Bottom of the lowest band, from local energies, in a body-centred tetragonal lattice with space group I4̄

A particle in the infinite continuum has H = −∇² + V, where

V = 0.4 C₁ + 0.2 C₂
C₁ = cos x cos z + cos y cos z
C₂ = cos(2x + y) sin z − cos(x − 2y) sin z

The coordinates are the phases bᵢ·r of the conventional cell's reciprocal basis, so ∇² = ∂x² + ∂y² + 0.75∂z², with energies in units of ħ²b₁²/2m. Reciprocal vectors G = (h, j, l) have integer entries with h + j + l even, and |G|² = h² + j² + 0.75l². Bound the least energy E₀, which is measured from V's mean.

Bounds are rounded outwards (lower ones down, upper ones up). Percentages come from the printed numbers.

Term by term V ≥ −(0.4×2 + 0.2×2) = −1.2, and subdividing the cell proves V ≥ v = −0.801. To improve on E₀ ≥ −0.801, write H = (∇ + ∇S)†·(∇ + ∇S) + ε, with S real and periodic. Here ε = V + ∇²S − |∇S|² is the local energy of exp(−S). The first term is nonnegative and annihilates exp(−S), so min ε ≤ E₀ ≤ max ε (Barta).

Build S from C₁ and C₂. Each symmetrized wave C below has −∇²C = tC, so its coefficient in ∇Cᵢ·∇Cⱼ is that in CᵢCⱼ times (tᵢ + tⱼ − t)/2.

wave | t | size at most
C₁ | 1.75 | 2
C₂ | 5.75 | 2
C₃ = cos x cos y | 2 | 1
C₄ = cos 2z | 3 | 1
C₅ = cos 2x + cos 2y | 4 | 2
C₆ = cos x cos y cos 2z | 5 | 1
C₇ = sin x sin y sin 2z | 5 | 1
C₈ = cos 2x cos 2z + cos 2y cos 2z | 7 | 2
C₉ = cos 2x sin 2z − cos 2y sin 2z | 7 | 2
C₁₀ = cos(3x − y) + cos(x + 3y) | 10 | 2
C₁₁ = sin 2x sin 2y sin 2z | 11 | 1
C₁₂ = cos(3x + y) sin 2z − cos(x − 3y) sin 2z | 13 | 2
C₁₃ = cos(3x − y) cos 2z + cos(x + 3y) cos 2z | 13 | 2
C₁₄ = cos(4x + 2y) + cos(2x − 4y) | 20 | 2
C₁₅ = cos(4x + 2y) cos 2z + cos(2x − 4y) cos 2z | 23 | 2

C₁² = 1/2 + C₃ + (1/2) C₄ + (1/4) C₅ + C₆ + (1/4) C₈, so |∇C₁|² = 7/8 + (3/4) C₃ + (1/8) C₄ − (1/16) C₅ − (3/4) C₆ − (7/16) C₈
C₁C₂ = −(1/2) C₇ + (1/4) C₉ − (1/2) C₁₁ + (1/4) C₁₂, so ∇C₁·∇C₂ = −(5/8) C₇ + (1/16) C₉ + (7/8) C₁₁ − (11/16) C₁₂
C₂² = 1/2 − (1/2) C₄ − (1/2) C₁₀ + (1/2) C₁₃ + (1/4) C₁₄ − (1/4) C₁₅, so |∇C₂|² = 23/8 − (17/8) C₄ − (3/8) C₁₀ − (3/8) C₁₃ − (17/16) C₁₄ + (23/16) C₁₅

For S = s₁C₁ + s₂C₂, ε has mean −0.875 s₁² − 2.875 s₂², and its terms include C₁ times 0.4 − 1.75 s₁ and C₂ times 0.2 − 5.75 s₂.

The coefficients 8/35 and 4/115 would make ∇²S cancel V. Tuned for a term-by-term estimate, S = 0.23 C₁ + 0.035 C₂ gives
ε = −0.049809375 − 0.0025 C₁ − 0.00125 C₂ − 0.039675 C₃ − 0.004009375 C₄ + 0.00330625 C₅ + 0.039675 C₆ + 0.0100625 C₇ + 0.02314375 C₈ − 0.00100625 C₉ + 0.000459375 C₁₀ − 0.0140875 C₁₁ + 0.01106875 C₁₂ + 0.000459375 C₁₃ + 0.0013015625 C₁₄ − 0.0017609375 C₁₅.
The waves add up to at most 0.20003 in size, so E₀ ≥ −0.2499.

Tuned for the true minimum, S = 0.21 C₁ + 0.034 C₂ gives
ε = −0.041911 + 0.0325 C₁ + 0.0045 C₂ − 0.033075 C₃ − 0.003056 C₄ + 0.00275625 C₅ + 0.033075 C₆ + 0.008925 C₇ + 0.01929375 C₈ − 0.0008925 C₉ + 0.0004335 C₁₀ − 0.012495 C₁₁ + 0.0098175 C₁₂ + 0.0004335 C₁₃ + 0.00122825 C₁₄ − 0.00166175 C₁₅.
At (0, 0, π/2), ε ≈ −0.1323, and subdivision proves −0.1403 ≤ ε ≤ 0.066 everywhere.

Since min ε is concave in S, it can be maximized numerically, and then proved by subdivision. The listed waves join S in order of their terms' sizes in the last ε above. The shortfall is measured from the upper end of −0.0496257 ≤ E₀ ≤ −0.0496256, which Ritz's method and a Schur complement give in 448 fully symmetric functions (the ground state is positive, so it has that symmetry).

waves in S | rounded coefficients of C₁, C₂ | E₀ ≥ | relative shortfall | time
C₁ and C₂ | 0.21, 0.035 | −0.1397 | 182% | 84 ms
+ C₃, C₈ | 0.22, 0.034 | −0.0875 | 76% | 0.2 s
+ C₆, C₁₁, C₁₂ | 0.23, 0.035 | −0.0627 | 26% | 1.4 s
+ C₄, C₅, C₇, C₉, C₁₀, C₁₃, C₁₄, C₁₅ | 0.23, 0.035 | −0.0576 | 16% | 4.2 s
+ 15 more from the previous row's ε | 0.23, 0.035 | −0.0521 | 5.0% | 1.3 s

Second-order perturbation theory gives −0.4²×(1/2)/1.75 − 0.2²×(1/2)/5.75 ≈ −0.049193, which is provably too high, by about 0.87% of |E₀|.

Scale V by λ, and compare the first row's bound and relative shortfall with those of the Schur complement on the 12 functions of least t, which lowers λV among the rest to a floor proved afresh for each λ. Barta's bounds use the unrounded coefficients.

λ | E₀ at most | floor of λV | rounded coefficients in S | Barta | Schur
0.25 | −0.0030763351 | −0.201 | 0.057, 0.0088 | −0.00972 (216%) | −0.0030763428 (0.00025%)
1 | −0.0496256 | −0.801 | 0.21, 0.035 | −0.1397 (182%) | −0.0496338 (0.017%)
4 | −0.8139 | −3.21 | 0.57, 0.10 | −1.349 (66%) | −0.8232 (1.1%)
16 | −7.48 | −12.9 | 1.3, 0.25 | −8.43 (13%) | −9.11 (22%)

Barta's bound is the higher only at λ = 16.